Weighted clusters for a compass-type model on the J₁–J₂ triangular lattice, K = (1, 0.6)

Spins 1/2 with Pauli matrices σ = (X, Y, Z) sit on the infinite J₁–J₂ triangular lattice. Its 2D cell has one site (A), and A(1,0) is A shifted by (1,0) cells. Each cell's six bonds form two symmetry classes:
class 1, K₁ = 1: x-bond A–A(1,0); y-bond A–A(0,1); z-bond A–A(1,−1) (first neighbours, making a connected net)
class 2, K₂ = 0.6: x-bond A–A(2,−1); y-bond A–A(1,1); z-bond A–A(1,−2) (second neighbours, making separate nets)
H = Σ K σᵞᵢσᵞⱼ counts each bond once. Here γ is the bond's own axis. Bound the ground-state energy per site, e.

Bounds are rounded outwards (lower ones down, upper ones up). Unless stated otherwise, gaps and percentages come from the printed numbers.

Let k₁, k₂ be the means of ⟨σᵞσᵞ⟩ over each class. Then e = 3k₁ + 1.8 k₂. A symmetry that permutes the bonds' axes permutes X, Y and Z with them, by a rotation that includes time reversal if the permutation is odd. A site's half of its bonds splits by axis into anticommuting sums, with norms (1.6, 1.6, 1.6) at A. Their squares add, so e ≥ −√(1.6² + 1.6² + 1.6²) ≥ −2.7713.

Any state bounds e from above. These repeat a unit along the given cell vectors, perhaps with commuting or disjoint gates on top, so that interval arithmetic can evaluate them on the infinite lattice.
optimized unit | repeated by | e ≤
two unentangled spins | (1,0) (1,−2) | −1.6 + 10⁻⁶
two spins with 12 commuting gates exp(−iθSᶻSᶻ), one a bond, in local axes | (1,0) (1,−2) | −1.7942
one 16-site cluster | (4,−4) (2,2) | −1.7366
one 16-site cluster joined by three 4-site gates | (4,−4) (1,3) | −1.7716

For Anderson's cluster bound, spread one cell's total couplings, 3 for k₁ and 1.8 for k₂, over the matching terms in a cluster, to make an operator W. Averaged over its symmetry copies, ⟨W⟩ = e in the ground state, so e ≥ λ for its lowest eigenvalue λ. The weights can be tuned, and other terms added with weights that cancel over equivalent places, since neither changes that average. These are six of 50 clusters tried with tuned weights, each the best trade-off of bound and simplicity in its size range, except IV, picked as a weaker contrast:
I, a triangle with two of its 19 neighbours: A, A(1,0), A(0,−1), A(1,−1), A(−1,1)
II, A with six of its twelve neighbours: A, A(1,0), A(−1,0), A(0,1), A(0,−1), A(1,−1), A(−1,1)
III, a triangle with six of its 19 neighbours: A, A(1,0), A(0,−1), A(1,−1), A(0,1), A(−1,0), A(−1,1), A(1,−2), A(2,−2)
IV, a tetrahedron with six of its 21 neighbours: A, A(1,0), A(0,−1), A(−1,1), A(−1,0), A(0,1), A(1,−1), A(−1,−1), A(2,−1), A(−1,2)
V, a triangle with eight of its 19 neighbours: A, A(1,0), A(0,−1), A(1,−1), A(0,1), A(−1,0), A(−1,1), A(1,−2), A(2,−1), A(2,−2), A(1,1)
VI, A with its twelve neighbours: A, A(1,0), A(−1,0), A(0,1), A(0,−1), A(1,−1), A(−1,1), A(1,1), A(−1,−1), A(2,−1), A(−2,1), A(1,−2), A(−1,2)

The table has certified lower bounds on e, with the number of free weights in brackets. The gap is from a row's best bound to the best trial state's energy, relative to that energy's magnitude, 1.7942.
cluster | sites | bonds by class | equal weights | tuned weights | added pair terms | added four-site terms | gap | seconds
I | 5 | 6+3 | −2.5177 | −2.4744 (7) | −2.2949 (21) | −2.2182 (41) | 24% | 0.2
II | 7 | 12+6 | −2.1916 | −2.1877 (1) | −2.1802 (3) | −2.1653 (9) | 21% | 0.2
III | 9 | 16+9 | −2.2477 | −2.0587 (23) | −2.0082 (90) | not run | 12% | 11
IV | 10 | 18+9 | −2.1748 | −2.0674 (7) | −1.9848 (27) | not run | 11% | 3
V | 11 | 21+13 | −2.0451 | −1.9809 (32) | −1.9446 (147) | not run | 8.4% | 40
VI | 13 | 24+18 | −1.9769 | −1.9430 (5) | −1.9060 (21) | not run | 6.2% | 29
On VI, tuned weights close 19% of the gap from −1.9769 and added pair terms 20%.

Number the sites of VI from 1 to 13. Each row's terms share its weight evenly.
for | terms | equal weight | mean in a ground state of that W | tuned weight
k₁ | 1–2, 1–3, 1–4, 1–5, 1–6, 1–7 | 0.75 | −0.368 | 1.23
k₁ | 2–4, 2–6, 3–5, 3–7, 4–7, 5–6 | 0.75 | −0.392 | 0.86
k₁ | 2–8, 3–9, 4–13, 5–12, 6–10, 7–11 | 0.75 | −0.514 | 0.34
k₁ | 2–10, 3–11, 4–8, 5–9, 6–12, 7–13 | 0.75 | −0.411 | 0.57
k₂ | 1–8, 1–9, 1–10, 1–11, 1–12, 1–13 | 0.6 | −0.394 | 0.74
k₂ | 2–5, 2–7, 3–4, 3–6, 4–6, 5–7 | 0.6 | −0.393 | 0.67
k₂ | 8–10, 8–13, 9–11, 9–12, 10–12, 11–13 | 0.6 | −0.401 | 0.39
Equal weights let k₁ be −0.514 on 2–8 but −0.368 on the equivalent 1–2. Tuning gives these two terms the weights 0.057 and 0.21, and both means become −0.404 in a mixture of the tuned W's lowest states. With these rounded weights, interval Cholesky factorization proves W ≥ −1.9430, so e ≥ −1.9430.

That optimum still tells apart operators that the lattice makes equivalent. Added terms equalize the sets (a), (b) and (c) in turn, each the best of up to four tried, using eight of the 16 further free weights.
set | added terms | mean just before its turn | weight
(a) | X₁X₆, X₁X₇, Y₁Y₂, Y₁Y₃, Z₁Z₄, Z₁Z₅ | 0.252 | −0.52
(a) | X₃X₅, X₂X₄, Y₅Y₆, Y₄Y₇, Z₃Z₇, Z₂Z₆ | 0.220 | 0.03
(a) | X₅X₁₂, X₄X₁₃, Y₆Y₁₀, Y₇Y₁₁, Z₂Z₈, Z₃Z₉ | 0.221 | −0.05
(a) | X₂X₁₀, X₃X₁₁, Y₄Y₈, Y₅Y₉, Z₇Z₁₃, Z₆Z₁₂ | 0.335 | 0.54
(b) | X₁X₄, X₁X₅, Y₁Y₆, Y₁Y₇, Z₁Z₂, Z₁Z₃ | −0.148 | 0.42
(b) | X₃X₇, X₂X₆, Y₃Y₅, Y₂Y₄, Z₅Z₆, Z₄Z₇ | −0.174 | −0.08
(b) | X₂X₈, X₃X₉, Y₅Y₁₂, Y₄Y₁₃, Z₆Z₁₀, Z₇Z₁₁ | −0.215 | −0.12
(b) | X₇X₁₃, X₆X₁₂, Y₂Y₁₀, Y₃Y₁₁, Z₄Z₈, Z₅Z₉ | −0.226 | −0.22
(c) | X₆X₇, Y₂Y₃, Z₄Z₅ | 0.189 | −0.03
(c) | X₄X₁₀, X₅X₁₁, Y₇Y₈, Y₆Y₉, Z₃Z₁₃, Z₂Z₁₂ | 0.253 | 0.14
(c) | X₃X₁₂, X₂X₁₃, Y₅Y₁₀, Y₄Y₁₁, Z₆Z₈, Z₇Z₉ | 0.168 | −0.11
The seven earlier weights are now 2, 0.68, 0.02, 0.3, 1.22, 0.43, 0.15. With this rounding, W ≥ −1.9126, so e ≥ −1.9126, a gain of 0.0304. With unrounded weights, the three steps bring 46.3%, 33.2% and 20.5% of the gain. The table's −1.9060 comes from a separate certificate, with all 21 free weights tuned to seven decimals.

The best lower bound is the table's entry for VI with added pair terms, whose certificate isn't printed. So −1.9060 ≤ e ≤ −1.7942, which is 0.1942 to 0.3060 below the unentangled state's −1.6. Diagonalizing 16 sites with periods (4,−4) (1,3) gives an uncertified −1.7981.
uncertified mean | optimum of cluster VI | best trial state | difference × coefficient in e
k₁ | −0.3972 | −0.3870 | 0.0306
k₂ | −0.3969 | −0.3518 | 0.0812
The last column adds up to 0.1118, which is cluster VI's gap.

Retuning cluster V, without added terms, at other values of K₂ gives these bounds, beside its uncertified means:
K₂ | e ≥ | k₁ | k₂
0 | −1.3967 | −0.47 | −0.0001
0.2 | −1.5134 | −0.44 | −0.31
0.4 | −1.7298 | −0.42 | −0.40
0.8 | −2.2502 | −0.38 | −0.46
1 | −2.5311 | −0.37 | −0.48
1.4 | −3.1165 | −0.34 | −0.50
Used as a trial state at another K₂, the original ground state has energy e + (3k₂)(K₂ − 0.6), which can't be below that row's bound. Since e ≤ −1.7942, K₂ = 1.4 gives k₂ ≥ (−3.1165 + 1.7942)/2.4 ≥ −0.551 and K₂ = 0.2 gives k₂ ≤ (−1.5134 + 1.7942)/(−1.2) ≤ −0.234.